# Squares that vanish on the high-spin state: the three half-filled orbitals of CrF at 1.57 Å, taken as a quartet

CrF, with its nuclei 1.57 Å apart along z. We keep 3 electrons in 3 localized ROHF/def2-TZVP orbitals of the quartet, and freeze the other 30. Half filled in the mean field: 1 = dyz(Cr), 2 = s(Cr), 3 = dxy(Cr).

H = Σ h_pq E_pq + ½ Σ (pq|rs) (E_pq E_rs − δ_qr E_ps), where E_pq = a†_p↑ a_q↑ + a†_p↓ a_q↓. It is defined by these rounded integrals, in millihartree, with h_pq = h_qp and (pq|rs) = (qp|rs) = (rs|pq). Any others are zero.
h11 = −1556, h22 = −960, h33 = −1513
(11|11) = 784, (11|22) = 362, (11|33) = 718, (22|22) = 296, (22|33) = 359, (33|33) = 772
(12|12) = 11, (13|13) = 30, (23|23) = 9

Proved bounds are rounded outwards. Means, estimates and other approximate numbers below are rounded one at a time, so a list of them can miss its exact total in the last digit, and one that shows as zero may just be small.

The determinant |↑↑↑⟩, with every spin up, is the only one with its spin, so it is an exact eigenstate. Its energy is E₀ = −1556 − 960 − 1513 + 362 + 718 + 359 − 11 − 30 − 9 = −2640. Is it the lowest state of 3 electrons, and by how much? The aim is to decide that by writing H − E₀ as a sum of squares |A|² = A†A with nothing left over.

Diagonalizing in floating point finds no lower state, so try to prove that there is none.

## Which squares can appear

The squares must add up to zero in this state, so each A must annihilate it. Write E12 for E_pq with p = 1 and q = 2, n1 = E11 and T12 = E12 + E21. The state has no singlet pair to remove and no room to add one, so P_pp = a_p↓ a_p↑ and P_pq = a_q↓ a_p↑ + a_p↓ a_q↑ annihilate it, and so do their adjoints. No electron can move either, so E_pq − δ_pq annihilates it too. Operators that remove a triplet pair don't, so the repulsion of triplet pairs has to be disposed of in some other way. Between the pairs pq and rs it is (pr|qs) − (ps|qr), with the lower triangle
12: 351
13: 0, 688
23: 0, 0, 350

## Cancelling the triplet repulsion

Each electron has two partners, so for any symmetric matrix λ we may subtract λ(1) + λ(2) from the repulsion of every pair if we add 2 λ to h. With three orbitals, λ has just as many elements as the triplet matrix, and cancels it exactly. The diagonal needs λ_pp + λ_qq = (pp|qq) − (pq|pq), and the rest λ_pq = (pq|rr) − (pr|rq), where r is the third orbital:
λ11 = 344.5, λ22 = 6.5, λ33 = 343.5

What remains is H − E₀ = Σ M_xy P_x†P_y + f. Between the pairs pq and rs, M is half of (pr|qs) + (ps|qr) for the shifted repulsion:
P11: 95
P22: 11, 283
P33: 30, 9, 85
P12: 0, 0, 0, 11
P13: 0, 0, 0, 0, 30
P23: 0, 0, 0, 0, 0, 9
The one-electron part f vanishes in the high-spin state. With its highest level taken as zero, it is
f = 162 − 41 n1 − 121 n2

## Paying for the one-electron part

Let N_s = Σ |P_pp|² + ½ Σ_{p<q} |P_pq|² count the singlet pairs. It equals (3.75 − S(S + 1))/2 for total spin S, and so does the same sum for the adjoints. Call the margin of a matrix the largest γ for which its quadratic form is still a sum of squares after subtracting γ N_s. It is the lowest eigenvalue between normalized pairs, which we round down and check exactly. M has the margin 18, but f favours pairing the electrons in its lowest eigenvectors, and has to be paid for first.

The squares of the adjoints supply one-electron terms. For different p, q and r,
P_pp P_pp† − P_pp† P_pp = 1 − n_p
P_pq P_pq† − P_pq† P_pq = 2 − n_p − n_q
P_pq P_pp† − P_pp† P_pq = −E_pq
P_rq P_rp† − P_rp† P_rq = −E_pq
So look for a symmetric Q with Σ Q_xy (P_y P_x† − P_x† P_y) = f, up to a multiple of the fixed number of electrons. Then what remains is Σ Q_xy P_y P_x† + Σ (M − Q)_xy P_x†P_y. The simplest solution pays for each level with its own P_pp, and for each hop with the P_pp of the lower of its two orbitals:
Q(P11, P11) = 41, Q(P22, P22) = 121
Q has the margin 0 and M − Q has 18, so H − E₀ ≥ 18 N_s.

There are more unknowns than equations, so the other pairs can share the load. A numerical search for the largest total margin reaches about 18.0 (computed, not proved), and its rounded Q gains nothing over the simplest solution, so we keep the simplest one.

## Result

So it is proved that the multiplet with S = 3/2 is the only ground state of this Hamiltonian, as Hund's first rule would suggest, with the energy −2640 exactly, and that every other spin lies above it by at least the amount in the table. Only these orbitals take part, and they were optimized for one spin, so this doesn't settle the molecule's own spin.
The last column comes from diagonalizing in floating point, and isn't part of the proof.

| S | N_s | lower bound on its energy minus E₀ | computed |
| --- | --- | --- | --- |
| 1/2 | 1.5 | 27 | 29.9 |

# The same method for the three half-filled orbitals of CrF at 2.45 Å, taken as a quartet

CrF, with its nuclei 2.45 Å apart along z. We keep 3 electrons in 3 localized ROHF/def2-TZVP orbitals of the quartet, and freeze the other 30. Half filled in the mean field: 1 = dyz(Cr), 2 = s(Cr), 3 = dxy(Cr).

H = Σ h_pq E_pq + ½ Σ (pq|rs) (E_pq E_rs − δ_qr E_ps), where E_pq = a†_p↑ a_q↑ + a†_p↓ a_q↓. It is defined by these rounded integrals, in millihartree, with h_pq = h_qp and (pq|rs) = (qp|rs) = (rs|pq). Any others are zero.
h11 = −1708, h22 = −1019, h33 = −1687
(11|11) = 812, (11|22) = 363, (11|33) = 745, (22|22) = 305, (22|33) = 361, (33|33) = 804
(12|12) = 10, (13|13) = 31, (23|23) = 8

The determinant |↑↑↑⟩, with every spin up, is the only one with its spin, so it is an exact eigenstate. Its energy is E₀ = −1708 − 1019 − 1687 + 363 + 745 + 361 − 10 − 31 − 8 = −2994. Is it the lowest state of 3 electrons, and by how much? The aim is to decide that by writing H − E₀ as a sum of squares |A|² = A†A with nothing left over.

Diagonalizing in floating point finds no lower state, so try to prove that there is none.

## Which squares can appear

The state has no singlet pair to remove and no room to add one, so P_pp = a_p↓ a_p↑ and P_pq = a_q↓ a_p↑ + a_p↓ a_q↑ annihilate it, and so do their adjoints. Operators that remove a triplet pair don't, so the repulsion of triplet pairs has to be disposed of in some other way. Between the pairs pq and rs it is (pr|qs) − (ps|qr), with the lower triangle
12: 353
13: 0, 714
23: 0, 0, 353

## Cancelling the triplet repulsion

Each electron has two partners, so for any symmetric matrix λ we may subtract λ(1) + λ(2) from the repulsion of every pair if we add 2 λ to h. The diagonal needs λ_pp + λ_qq = (pp|qq) − (pq|pq), and the rest λ_pq = (pq|rr) − (pr|rq), where r is the third orbital:
λ11 = 357, λ22 = −4, λ33 = 357

What remains is H − E₀ = Σ M_xy P_x†P_y + f. Between the pairs pq and rs, M is half of (pr|qs) + (ps|qr) for the shifted repulsion:
P11: 98
P22: 10, 313
P33: 31, 8, 90
P12: 0, 0, 0, 10
P13: 0, 0, 0, 0, 31
P23: 0, 0, 0, 0, 0, 8
The one-electron part f vanishes in the high-spin state. With its highest level taken as zero, it is
f = 75 − 21 n1 − 54 n2

## Paying for the one-electron part

Let N_s = Σ |P_pp|² + ½ Σ_{p<q} |P_pq|² count the singlet pairs. It equals (3.75 − S(S + 1))/2 for total spin S, and so does the same sum for the adjoints. M has the margin 16, but f favours pairing the electrons in its lowest eigenvectors, and has to be paid for first.

The simplest solution pays for each level with its own P_pp, and for each hop with the P_pp of the lower of its two orbitals:
Q(P11, P11) = 21, Q(P22, P22) = 54
Q has the margin 0 and M − Q has 16, so H − E₀ ≥ 16 N_s.

A numerical search for the largest total margin reaches about 16.0 (computed, not proved), and its rounded Q gains nothing over the simplest solution, so we keep the simplest one.

## Result

So it is proved that the multiplet with S = 3/2 is the only ground state of this Hamiltonian, as Hund's first rule would suggest, with the energy −2994 exactly, and that every other spin lies above it by at least the amount in the table. Only these orbitals take part, and they were optimized for one spin, so this doesn't settle the molecule's own spin.
The last column comes from diagonalizing in floating point, and isn't part of the proof.

| S | N_s | lower bound on its energy minus E₀ | computed |
| --- | --- | --- | --- |
| 1/2 | 1.5 | 24 | 26.9 |

# The same method for the three half-filled orbitals of CrF at 4.20 Å, taken as a quartet

CrF, with its nuclei 4.20 Å apart along z. We keep 3 electrons in 3 localized ROHF/def2-TZVP orbitals of the quartet, and freeze the other 30. Half filled in the mean field: 1 = dyz(Cr), 2 = s(Cr), 3 = dxy(Cr).

H = Σ h_pq E_pq + ½ Σ (pq|rs) (E_pq E_rs − δ_qr E_ps), where E_pq = a†_p↑ a_q↑ + a†_p↓ a_q↓. It is defined by these rounded integrals, in millihartree, with h_pq = h_qp and (pq|rs) = (qp|rs) = (rs|pq). Any others are zero.
h11 = −1813, h22 = −1140, h33 = −1809
(11|11) = 811, (11|22) = 385, (11|33) = 747, (22|22) = 307, (22|33) = 384, (33|33) = 809
(12|12) = 10, (13|13) = 32, (23|23) = 10

The determinant |↑↑↑⟩, with every spin up, is the only one with its spin, so it is an exact eigenstate. Its energy is E₀ = −1813 − 1140 − 1809 + 385 + 747 + 384 − 10 − 32 − 10 = −3298. Is it the lowest state of 3 electrons, and by how much? The aim is to decide that by writing H − E₀ as a sum of squares |A|² = A†A with nothing left over.

Diagonalizing in floating point finds no lower state, so try to prove that there is none.

## Which squares can appear

The state has no singlet pair to remove and no room to add one, so P_pp = a_p↓ a_p↑ and P_pq = a_q↓ a_p↑ + a_p↓ a_q↑ annihilate it, and so do their adjoints. Operators that remove a triplet pair don't, so the repulsion of triplet pairs has to be disposed of in some other way. Between the pairs pq and rs it is (pr|qs) − (ps|qr), with the lower triangle
12: 375
13: 0, 715
23: 0, 0, 374

## Cancelling the triplet repulsion

Each electron has two partners, so for any symmetric matrix λ we may subtract λ(1) + λ(2) from the repulsion of every pair if we add 2 λ to h. The diagonal needs λ_pp + λ_qq = (pp|qq) − (pq|pq), and the rest λ_pq = (pq|rr) − (pr|rq), where r is the third orbital:
λ11 = 358, λ22 = 17, λ33 = 357

What remains is H − E₀ = Σ M_xy P_x†P_y + f. Between the pairs pq and rs, M is half of (pr|qs) + (ps|qr) for the shifted repulsion:
P11: 95
P22: 10, 273
P33: 32, 10, 95
P12: 0, 0, 0, 10
P13: 0, 0, 0, 0, 32
P23: 0, 0, 0, 0, 0, 10
The one-electron part f vanishes in the high-spin state. With its highest level taken as zero, it is
f = 13 − 2 n1 − 11 n2

## Paying for the one-electron part

Let N_s = Σ |P_pp|² + ½ Σ_{p<q} |P_pq|² count the singlet pairs. It equals (3.75 − S(S + 1))/2 for total spin S, and so does the same sum for the adjoints. M has the margin 20, but f favours pairing the electrons in its lowest eigenvectors, and has to be paid for first.

The simplest solution pays for each level with its own P_pp, and for each hop with the P_pp of the lower of its two orbitals:
Q(P11, P11) = 2, Q(P22, P22) = 11
Q has the margin 0 and M − Q has 20, so H − E₀ ≥ 20 N_s.

A numerical search for the largest total margin reaches about 20.0 (computed, not proved), and its rounded Q gains nothing over the simplest solution, so we keep the simplest one.

## Result

So it is proved that the multiplet with S = 3/2 is the only ground state of this Hamiltonian, as Hund's first rule would suggest, with the energy −3298 exactly, and that every other spin lies above it by at least the amount in the table. Only these orbitals take part, and they were optimized for one spin, so this doesn't settle the molecule's own spin.
The last column comes from diagonalizing in floating point, and isn't part of the proof.

| S | N_s | lower bound on its energy minus E₀ | computed |
| --- | --- | --- | --- |
| 1/2 | 1.5 | 30 | 30.0 |

# The same method for the three half-filled orbitals of MnClF, taken as a quartet

MnClF, linear at the metal. It lies along z. We keep 3 electrons in 3 localized ROHF/def2-SVP orbitals of the quartet, and freeze the other 48. Half filled in the mean field: 1 = dx²−y²(Mn), 2 = dxy(Mn), 3 = dyz(Mn).

H = Σ h_pq E_pq + ½ Σ (pq|rs) (E_pq E_rs − δ_qr E_ps), where E_pq = a†_p↑ a_q↑ + a†_p↓ a_q↓. It is defined by these rounded integrals, in millihartree, with h_pq = h_qp and (pq|rs) = (qp|rs) = (rs|pq). Any others are zero.
h11 = −2205, h22 = −2196, h33 = −2164
(11|11) = 857, (11|22) = 820, (11|33) = 801, (22|22) = 862, (22|33) = 795, (33|33) = 861
(12|12) = 20, (13|13) = 30, (23|23) = 33

The determinant |↑↑↑⟩, with every spin up, is the only one with its spin, so it is an exact eigenstate. Its energy is E₀ = −2205 − 2196 − 2164 + 820 + 801 + 795 − 20 − 30 − 33 = −4232. Is it the lowest state of 3 electrons, and by how much? The aim is to decide that by writing H − E₀ as a sum of squares |A|² = A†A with nothing left over.

Diagonalizing in floating point finds no lower state, so try to prove that there is none.

## Which squares can appear

The state has no singlet pair to remove and no room to add one, so P_pp = a_p↓ a_p↑ and P_pq = a_q↓ a_p↑ + a_p↓ a_q↑ annihilate it, and so do their adjoints. Operators that remove a triplet pair don't, so the repulsion of triplet pairs has to be disposed of in some other way. Between the pairs pq and rs it is (pr|qs) − (ps|qr), with the lower triangle
12: 800
13: 0, 771
23: 0, 0, 762

## Cancelling the triplet repulsion

Each electron has two partners, so for any symmetric matrix λ we may subtract λ(1) + λ(2) from the repulsion of every pair if we add 2 λ to h. The diagonal needs λ_pp + λ_qq = (pp|qq) − (pq|pq), and the rest λ_pq = (pq|rr) − (pr|rq), where r is the third orbital:
λ11 = 404.5, λ22 = 395.5, λ33 = 366.5

What remains is H − E₀ = Σ M_xy P_x†P_y + f. Between the pairs pq and rs, M is half of (pr|qs) + (ps|qr) for the shifted repulsion:
P11: 48
P22: 20, 71
P33: 30, 33, 128
P12: 0, 0, 0, 20
P13: 0, 0, 0, 0, 30
P23: 0, 0, 0, 0, 0, 33
The one-electron part f vanishes in the high-spin state. With its highest level taken as zero, it is
f = 44 − 9 n2 − 35 n3

## Paying for the one-electron part

Let N_s = Σ |P_pp|² + ½ Σ_{p<q} |P_pq|² count the singlet pairs. It equals (3.75 − S(S + 1))/2 for total spin S, and so does the same sum for the adjoints. M has the margin 34.7, but f favours pairing the electrons in its lowest eigenvectors, and has to be paid for first.

The simplest solution pays for each level with its own P_pp, and for each hop with the P_pp of the lower of its two orbitals:
Q(P22, P22) = 9, Q(P33, P33) = 35
Q has the margin 0 and M − Q has 32, so H − E₀ ≥ 32 N_s.

A numerical search for the largest total margin reaches about 34.8 (computed, not proved), and its rounded Q is
Q(P11, P11) = 1, Q(P33, P33) = 26, Q(P23, P23) = 10, Q(P11, P33) = 5
Q has the margin 0 and M − Q has 34.7, so H − E₀ ≥ 34.7 N_s.

## Result

So it is proved that the multiplet with S = 3/2 is the only ground state of this Hamiltonian, as Hund's first rule would suggest, with the energy −4232 exactly, and that every other spin lies above it by at least the amount in the table. Only these orbitals take part, and they were optimized for one spin, so this doesn't settle the molecule's own spin.
The last column comes from diagonalizing in floating point, and isn't part of the proof.

| S | N_s | lower bound on its energy minus E₀ | computed |
| --- | --- | --- | --- |
| 1/2 | 1.5 | 52.05 | 70.6 |